Ground-state bootstrap of a soft mode with two components

On the whole of ℝ², with ħ = 1, H = ½(p_x² + p_y²) + V and
  V = −0.25(x² + y²) + (x² + y²)² + 0.25x²y² + 2(x³ − 3xy²).
Bound the ground energy E₀ on both sides.

Bounds, including derived ones, are rounded outwards (lower ones down, upper ones up). Widths, growth factors and percentages come from the printed numbers, and keep two significant digits.

Expanded, V = x⁴ + 2.25x²y² + y⁴ + 2x³ − 6xy² − 0.25x² − 0.25y². The ground state is invariant under y → −y. The partial derivatives of V are
  V_x = 4x³ + 4.5xy² + 6x² − 6y² − 0.5x
  V_y = 4.5x²y + 4y³ − 12xy − 0.5y
Stationarity, ⟨[H, O]⟩ = 0, gives
  O = xp_x: ⟨p_x²⟩ = 4⟨x⁴⟩ + 4.5⟨x²y²⟩ + 6⟨x³⟩ − 6⟨xy²⟩ − 0.5⟨x²⟩
  O = yp_y: ⟨p_y²⟩ = 4.5⟨x²y²⟩ + 4⟨y⁴⟩ − 12⟨xy²⟩ − 0.5⟨y²⟩
  O = p_x: 4⟨x³⟩ + 4.5⟨xy²⟩ + 6⟨x²⟩ − 6⟨y²⟩ − 0.5⟨x⟩ = 0
So E₀ = ⟨ε⟩, with ε = 3x⁴ + 6.75x²y² + 3y⁴ + 5x³ − 15xy² − 0.5x² − 0.5y².

Every state has ⟨O†O⟩ ≥ 0, and the ground state also has ⟨O†[H, O]⟩ ≥ 0, as O cannot lower its energy. For O = ∂_x + W, with a polynomial W, these are ⟨P⟩ ≥ 0 and ⟨N⟩ ≥ 0, where
  P = xV_x + W² − W_x, N = ½V_xx − 2WV_x + 0.5|∇W|², and likewise in the other variables.

From below:
  O = ∂_x + 0.1 + 1.8x + x² − 1.1y²: P₁ = 5x⁴ + 2.3x²y² + 1.21y⁴ + 9.6x³ − 9.96xy² + 2.94x² − 0.22y² − 1.64x − 1.79
  O = ∂_y + 1.9y − 2.2xy: P₂ = 9.34x²y² + 4y⁴ − 20.36xy² + 3.11y² + 2.2x − 1.9
  ε − 0.5P₁ − 0.5P₂ = 0.5x⁴ + 0.93x²y² + 0.395y⁴ + 0.2x³ + 0.16xy² − 1.97x² − 1.945y² − 0.28x + 1.845
This equals −0.6 + 0.0589x²y² + vᵀGv, where the positive pivots of G's Gaussian elimination show that it is a sum of squares:
  v = (y², x², x, 1), G = [0.395, 0.43555, 0.08, −0.9725; 0.43555, 0.5, 0.1, −1.07; 0.08, 0.1, 0.17, −0.14; −0.9725, −1.07, −0.14, 2.445], pivots ≈ 0.40, 0.020, 0.15, 0.029
Hence E₀ ≥ −0.6.

From above:
  O = ∂_x + 3.3x: N₃ = −26.4x⁴ − 29.7x²y² − 39.6x³ + 39.6xy² + 9.3x² + 2.25y² + 6x + 5.195
  O = ∂_y + 3.3y: N₄ = −29.7x²y² − 26.4y⁴ + 79.2xy² + 2.25x² + 9.3y² − 6x + 5.195
  −ε − 0.13N₃ − 0.13N₄ = 0.432x⁴ + 0.972x²y² + 0.432y⁴ + 0.148x³ − 0.444xy² − 1.0015x² − 1.0015y² − 1.3507
This equals −2.2 + Σ vᵀGv:
  v = (y², x², x, 1), G = [0.432, 0.321, −0.062, −0.55075; 0.321, 0.432, 0.074, −0.55; −0.062, 0.074, 0.0985, 0; −0.55075, −0.55, 0, 0.8493], pivots ≈ 0.43, 0.19, 0.015, 0.040
  v = (xy, y), G = [0.33, −0.16; −0.16, 0.1], pivots ≈ 0.33, 0.022
Hence E₀ ≤ 2.2.

Give weight 1 to x and y and weight 2 to each momentum. Both conditions, for all O up to a total weight, and stationarity, for products of two such O, form a semidefinite program in the moments. Its least and greatest ⟨H⟩ bound E₀, and its duals are checked exactly. The width between the bounds is relative to the zero-point energy, E₀ − min V ≈ 3.26.

constraints | free moments | lower | upper | width | seconds
⟨V⟩ with position moments only | 8 | −2.2808 | none | — | 0.02
weight 2, without ⟨O†[H, O]⟩ ≥ 0 | 7 | −0.31 | none | — | 0.02
weight 2 (8 operators) | 10 | −0.31 | 2.00 | 0.71 | 0.05
weight 3 (16 operators) | 20 | 0.84 | 1.45 | 0.19 | 0.08
weight 4 (30 operators) | 30 | 0.9724 | 1.20 | 0.070 | 0.2
weight 5 (50 operators) | 48 | 0.974865 | 0.9808 | 0.0018 | 0.8
weight 6 (80 operators) | 65 | 0.97490208 | 0.974963 | 1.9×10⁻⁵ | 3
weight 7 (120 operators) | 93 | 0.97490249 | 0.97490277 | 8.6×10⁻⁸ | 15

Trial states give E₀ ≤ 1.32 (Hartree product) and E₀ ≤ 0.97490251 (44 oscillator states a variable). The bootstrap's upper bound passes the first at weight 4.

With constraints left out at weight 5, each bound's distance from the opposite end of the best interval, [0.97490249, 0.97490251], grows by the factor in brackets:

restriction | lower | upper
momenta appear in no product | 0.881 (×2500) | 1.57 (×100)
⟨O†[H, O]⟩ ≥ 0 only to weight 4, stationarity kept | 0.9724 (×67) | 1.20 (×38)
⟨O†O⟩ only to weight 4 | 0.97447 (×12) | 1.034 (×10)
no O of weight 5 acts on x | 0.9730 (×51) | 1.13 (×26)
no O of weight 5 acts on y | 0.9728 (×56) | 1.14 (×28)

The same constraints bound other means. The further columns are uncertified.

mean of | certified at weight 5 | a loose optimum at weight 2, without ⟨O†[H, O]⟩ ≥ 0 | Hartree product state
x | [−0.0704, −0.0641] | −0.084 | 0.11
x² | [0.5102, 0.5148] | 1.17 | 0.27
y² | [0.4361, 0.4396] | 1.03 | 0.31
x²y² | [0.1885, 0.1903] | 0.55 | 0.085
x⁴ | [0.744, 0.757] | 2.09 | 0.21
p_x² | [0.9215, 0.9303] | 0.83 | 1.07

The covariance of x² and y² is in [−0.0379, −0.0321], so they are anticorrelated. A Gaussian with variances 0.38 and 0.16, centred at (−0.44, 0), gives E₀ ≤ 1.372, above the best upper bound by 12% of the zero-point energy. The harmonic approximation min V + ½Σω, with min V ≈ −2.281 and ω ≈ 3.24, 5.45, gives 2.064, which is provably too high.